One proton and six neutrons in the 0g9/2 shell with pairing and a quadrupole force: bounds on the lowest I = 5/2, T = 5/2 level

One proton and six neutrons occupy one j = 9/2 orbit, a finite basis of 20 states, as in the simplest model of ⁸⁷Nb on a ⁸⁰Zr core. In MeV,
H = −5 n₀ − 0.88 n₁ − 0.65 n₂ − 0.35 n₃ − 0.02 n₄ + 0.29 n₅ + 0.48 n₆ + 0.48 n₇ + 0.18 n₈ − 0.55 n₉,
where n_J counts the pairs of angular momentum J = 0, …, 9 (isospin 1 for even J, 0 for odd). The pair energies are those of a quadrupole–quadrupole attraction, rounded, with a further 4 MeV of attraction for J = 0. Bound E, the lowest of the ten levels with total spin I = 5/2 and isospin T = 5/2.

Bounds are rounded outwards (lower ones down, upper ones up), and the certificate's collected terms down. Gaps and percentages come from the printed numbers.

⟨H⟩ depends only on the mean n_J ≥ 0, so minimizing it under any conditions that every state obeys bounds E from below. There are 7·6/2 = 21 pairs, so E ≥ 21·(−5) = −105. Written as a sum over pairs, T² fixes Y = n₀ + n₂ + n₄ + n₆ + n₈ at T(T + 1)/2 + 3·7·5/8 = 35/2. Likewise I² fixes X = 2 n₁ + 6 n₂ + 12 n₃ + 20 n₄ + 30 n₅ + 42 n₆ + 56 n₇ + 72 n₈ + 90 n₉ at I(I + 1) + 7·5·j(j + 1) = 35/4 + 3465/4 = 875. These sum rules give −49.14, at n₀ = 175/18, n₈ = 70/9 and n₉ = 7/2.

The square of the rank-k multipole operator (k = 2, …, 9) can't be negative. Recoupled into pairs, it is G_k = 7 + 2 Σ R_k(J) n_J ≥ 0, with R_k(J) = −10(−1)^J{9/2 9/2 J; 9/2 9/2 k} (a 6j symbol). The isovector one (k ≥ 1) is G′_k = 21 + 2 (Σ_(J even) − 3 Σ_(J odd)) R_k(J) n_J ≥ 0. The SO(5) quasi-spin Casimir gives n₀ = [(7 − v)(19 − v)/4 + t(t + 1) − 35/4]/10 at seniority v and reduced isospin t. State counting allows (v, t) = (3, 3/2), (3, 1/2), (5, 5/2) and (5, 3/2), with n₀ = 11/10, 4/5, 7/10 and 1/5, so 1/5 ≤ n₀ ≤ 11/10.

Of these 19 inequalities the minimum violates eight. Each step imposes the violated one that raises the bound most. Only the closest runners-up are named, and bounds come from the unrounded minima.
1. Imposing n₀ ≤ 11/10 gives E ≥ −12.29, at n₀ = 11/10, n₂ ≈ 9.41, n₈ ≈ 6.99 and n₉ = 7/2. In its place, G₅ (which was −16) would give −23.78, G₃ (which was −18) would give −24.24 and G₉ (which was −12) would give −30.83.
2. G₃ = 7 − (6006 n₀ + 4550 n₁ + 2093 n₂ − 555 n₃ − 2429 n₄ − 2709 n₅ − 1120 n₆ + 1568 n₇ + 2940 n₈ − 1764 n₉)/3003 is −6.55 there. Imposing G₃ ≥ 0 gives E ≥ −10.39, at n₀ = 11/10, n₂ ≈ 6.111, n₄ ≈ 4.182, n₈ ≈ 6.107 and n₉ = 7/2. In its place, G₉ (which was −5.5) would give −10.91, G′₁ (which was −8.6) would give −11.82 and G₆ (which was −1.1) would give −11.97.
3. G₉ = 7 − (92378 n₀ − 75582 n₁ + 50388 n₂ − 27132 n₃ + 11628 n₄ − 3876 n₅ + 969 n₆ − 171 n₇ + 19 n₈ − n₉)/46189 is −2.92 there. Imposing G₉ ≥ 0 gives E ≥ −9.31, at n₀ = 11/10, n₁ ≈ 0.721, n₂ ≈ 4.25, n₄ ≈ 5.32, n₈ ≈ 6.83 and n₉ ≈ 2.78. In its place, G′₁ (which was −8.6) would give −9.49.
Now all 19 hold. For a certificate, subtract the conditions with rounded multipliers, collect terms, and give all 21 pairs the lowest coefficient:
H ≥ H − 3.78 (11/10 − n₀) − 0.147 G₃ − 0.369 G₉ − 1.09 (Y − 35/2) − 0.00711 (X − 875)
≥ 17.5262 − 1.2780 n₀ − 1.2754 n₁ − 1.2777 n₂ − 0.6793 n₃ − 1.2783 n₄ − 0.0869 n₅ − 0.9558 n₆ + 0.1572 n₇ − 1.2779 n₈ − 1.2763 n₉
≥ 17.5262 − 21·1.2783 ≥ −9.32. The unrounded certificate, which isn't printed, proves the stronger −9.31.
Leaving out one group at a time, the linear program falls to −14.16 without seniority and to −11.74 without the odd-rank G_k, and can spare the G′_k or the even-rank G_k.

Trial states in this sector bound E from above. One of greatest G₂, with n_J ≈ 0.66, 0.27, 3.01, 0.81, 4.10, 0.49, 3.73, 0.38, 6.01, 1.55, gives E ≤ −3.49. The best I = 5/2, T = 5/2 vector in 134 determinants (90 ms), with n_J ≈ 0.99, 0.15, 2.49, 0.76, 4.05, 0.71, 4.05, 0.54, 5.93, 1.35, gives E ≤ −4.30. The best vector's excess of 5.02 MeV over −9.32 comes from the certificate's terms (multiplier times value in the unrounded state), led by 0.3225·4.05 for n₆ (26%), 1.1914·0.706 for n₅ (17%), 1.4355·0.538 for n₇ (15%), 0.369·1.96 for G₉ (14%) and 0.147·3.32 for G₃ (10%).

For O of the form a†a†a† (T1) or a†a†a (T2), the three-body terms of O†O + OO† ≥ 0 cancel, which leaves 49 matrix conditions on the n_J, of size ≤ 10. Step 3 violates twelve, above all T2 at rank 3/2 and isospin 1/2. That one implies 23 n₀ + 6 n₁ + n₂ + 6 n₃ + 9 n₄ + 36 n₅ + 85 n₆ + 19 n₇ − 55 n₈ + 37 n₉ ≥ 0, where step 3 has −191, and this cut alone gives −8.69. With all 49, a minimum (uncertified) has n_J ≈ 1.10, 0.64, 3.46, 0.53, 4.24, 0.00, 2.48, 0.00, 6.22, 2.33.
conditions | E ≥ | gap | time
sum rules | −49.14 | 1040% | <1 ms
linear program | −9.31 | 116% | 3 ms
+ T1 | −9.31 | 116% | 40 ms
+ T2 | −7.56 | 76% | 0.1 s
Gaps to the upper bound are shares of the 4.31 MeV of binding below 0.01, the mean energy of all T = 5/2 states. So −7.56 ≤ E ≤ −4.30 MeV, with the lower bound from the T2 row, whose own certificate isn't printed.

For 7 nucleons and I = 5/2, each isospin has its own value of Y, and so its own two lower bounds and upper bound:
T | levels | linear program | + T1, T2 | E ≤
1/2 | 45 | −15.53 | −13.82 | −9.84
3/2 | 35 | −13.29 | −11.63 | −8.50
5/2 | 10 | −9.31 | −7.56 | −4.30
7/2 | 1 | −1.43 | −0.86 | 0.56
The best trial state has T = 1/2, but these figures don't exclude T = 3/2 as the lowest.